A two-dimensional acceptor with heavy–light hole mixing

In effective atomic units H = ½p² + 0.3[(p_x² − p_y²)σ_x + 2p_xp_yσ_y] − 0.1σ_z − 1/r, with Pauli matrices σ for the two hole subbands. Enclose E, the lowest level with F_z = L_z + σ_z = 2, in the 2D continuum.

Bounds are rounded outwards (lower ones down, upper ones up), and each ε up to which W ≥ 0 is proved is rounded down. Gaps and percentages come from the printed numbers.

The bands' inverse masses are 0.4 and 1.6. At p = 0 the states σ_z = 1, −1 have energies −0.1 and 0.1, so the lowest edge is E₀ = −0.1. The kinetic energy is ½p·Gp for a 4×4 matrix G, whose symmetric choice has eigenvalues −0.2, 1 (×2) and 2.2. The momenta commute, so 0.6iε_abσ_z can be added to G_ab for free, which makes them 0.4 (×3) and 2.8.

The kinetic energy is at least 0.2p², and the sector's lowest Coulomb level has n = 3/2, so E ≥ −1/(2·0.4·1.5²) − 0.1 ≥ −0.6556. From above, the trial function r e^(−λr) with n, m, spin = 3/2, 1, ↑ has ⟨H⟩ = 0.5λ² − (2/3)λ − 0.1, and λ = 0.67 gives E ≤ −0.3222.

To prove E ≥ ε, show that H − ε has no negative eigenvalue. For a share t of the kinetic energy, write H − ε = [t(p² + λ²)/2 − 1/r] + W. The bracket is diagonal in the Sturmians, which are Coulomb functions with the common exponent λ and ⟨1/r⟩ = 1. Its entries are tλn − 1, with n = radial nodes + |m| + ½, so only the first few are negative. W is a sum of squares ‖Xψ‖². Projecting each Xψ on a few Sturmians can only lower it, and leaves a finite matrix (Bazley–Fox).

Take t = 0.39, λ = 1.35 and ε = −0.4554, so that W = ½p·(G − 0.39)p + diag(0.0000125, 0.2000125). Drop the last term, which is positive. Let c₁ to c₈ be ψ's coefficients on (n, m, spin) = (3/2, 1, ↑), (5/2, 1, ↑), (7/2, 1, ↑), (7/2, 3, ↓), (9/2, 1, ↑), (9/2, 3, ↓), (11/2, 1, ↑), (11/2, 3, ↓). The bracket is nonnegative on all others, and on these it gives
  −0.21025c₁² + 0.31625c₂² + 0.84275c₃² + 0.84275c₄² + 1.36925c₅² + 1.36925c₆² + 1.89575c₇² + 1.89575c₈².
Projected on n ≤ 9/2, the term in p·(G − t)p adds
  0.6001(c₁ + 0.5100c₂ − 0.1667c₃ − 1.494c₄ − 0.2767c₅ − 0.7260c₆ − 0.1506c₇ − 0.3226c₈)²
  + 0.7274(c₂ + 0.4737c₃ + 0.1203c₄ − 0.5425c₅ − 1.423c₆ − 0.2953c₇ − 0.6326c₈)²
  + 0.6895(c₃ + (4√15/61)c₄ + 0.01104c₅ + 0.004105c₆ − 0.6234c₇ − 1.336c₈)²
  + 0.04555(c₄ + 0.2908c₆ − 0.04356c₈)²
  + 0.01761(c₅ + 0.3718c₆ + (√6/3)c₇ + 0.7435c₈)²
  + 0.04121(c₆ + (1/2)c₈)²
  + 0.003375(c₇)²
  + 0.03004(c₈)².
The sum has the diagonal 0.390, 1.20, 1.71, 2.28, 1.65, 3.21, 2.26, 3.53. Eliminating c₈ down to c₁ gives the pivots 3.53, 2.10, 3.00, 1.49, 2.18, 1.25, 0.645, 0.0074. With no negative pivots, E ≥ −0.4554.

Now every square is projected on n ≤ N + 1. The upper bound is Rayleigh–Ritz's on n ≤ N, with its own λ, and both are checked in interval arithmetic.
N | functions | λ | t | lower | upper | gap/binding | seconds, given λ
3/2 | 1 | 1.4 | 0.37 | −0.465 | −0.322 | 0.45 | 0.05
5/2 | 2 | 1.3 | 0.38 | −0.429 | −0.322 | 0.34 | 0.05
7/2 | 4 | 1.3 | 0.37 | −0.4192 | −0.4101 | 0.029 | 0.09
11/2 | 8 | 1.3 | 0.37 | −0.41622 | −0.41458 | 0.0052 | 0.09
15/2 | 12 | 2 | 0.15 | −0.41548 | −0.41503 | 0.0014 | 0.09
21/2 | 18 | 2 | 0.15 | −0.415300 | −0.415202 | 3.1e-4 | 0.05
29/2 | 26 | 2.5 | 0.1 | −0.415239 | −0.4152230 | 5.1e-5 | 0.05
41/2 | 38 | 3 | 0.07 | −0.4152291 | −0.41522698 | 6.7e-6 | 0.06
57/2 | 54 | 4 | 0.039 | −0.41522766 | −0.41522737 | 9.2e-7 | 0.06
The binding energy obeys 0.31522737 ≤ E₀ − E ≤ 0.31522766, and relative gaps use its lower end. The earlier lower bounds fall short of the best upper one by 76% (heaviest mass) and 13% (the worked projection).

At N = 29/2 and λ = 2.5, a small t leaves more Sturmians with tλn < 1, and a large t makes W ≥ 0 fail sooner:
t | 1/(tλ) | W ≥ 0 is proved up to ε = | lower
0.01 | 40.0 | −0.1313 | none found
0.03 | 13.3 | −0.1938 | −0.415243
0.06 | 6.67 | −0.2875 | −0.415241
0.1 | 4.00 | −0.4125 | −0.415239
0.2 | 2.00 | −0.7250 | −0.726

The best Ritz function's moments (uncertified), with the first trial's in brackets, are ⟨1/r⟩ ≈ 0.683 (0.447), ⟨r⟩ ≈ 2.03 (2.99), ⟨p²⟩ ≈ 1.31 (0.449) and ⟨σ_z⟩ ≈ 0.737 (1.00). The weights of abs(m) = 1 and 3 are 0.8686 and 0.1314.

Other levels, bounded the same way:
sector | level | lower | upper | level − E ≥ | ≤
F_z = 1 | 1 | −2.96318 | −2.96272 | −2.54796 | −2.54749
F_z = 0 | 1 | −0.56699 | −0.56697 | −0.15177 | −0.15174
F_z = −1 | 1 | −2.80690 | −2.80636 | −2.39168 | −2.39113

Varying the coefficient of −σ_z:
coefficient of −σ_z | E₀ | binding at least | at most
0 | 0 | 0.34845 | 0.34847
0.05 | −0.05 | 0.32995 | 0.32996
0.1 | −0.1 | 0.31522 | 0.31523
0.2 | −0.2 | 0.29388 | 0.29390
0.4 | −0.4 | 0.26981 | 0.26982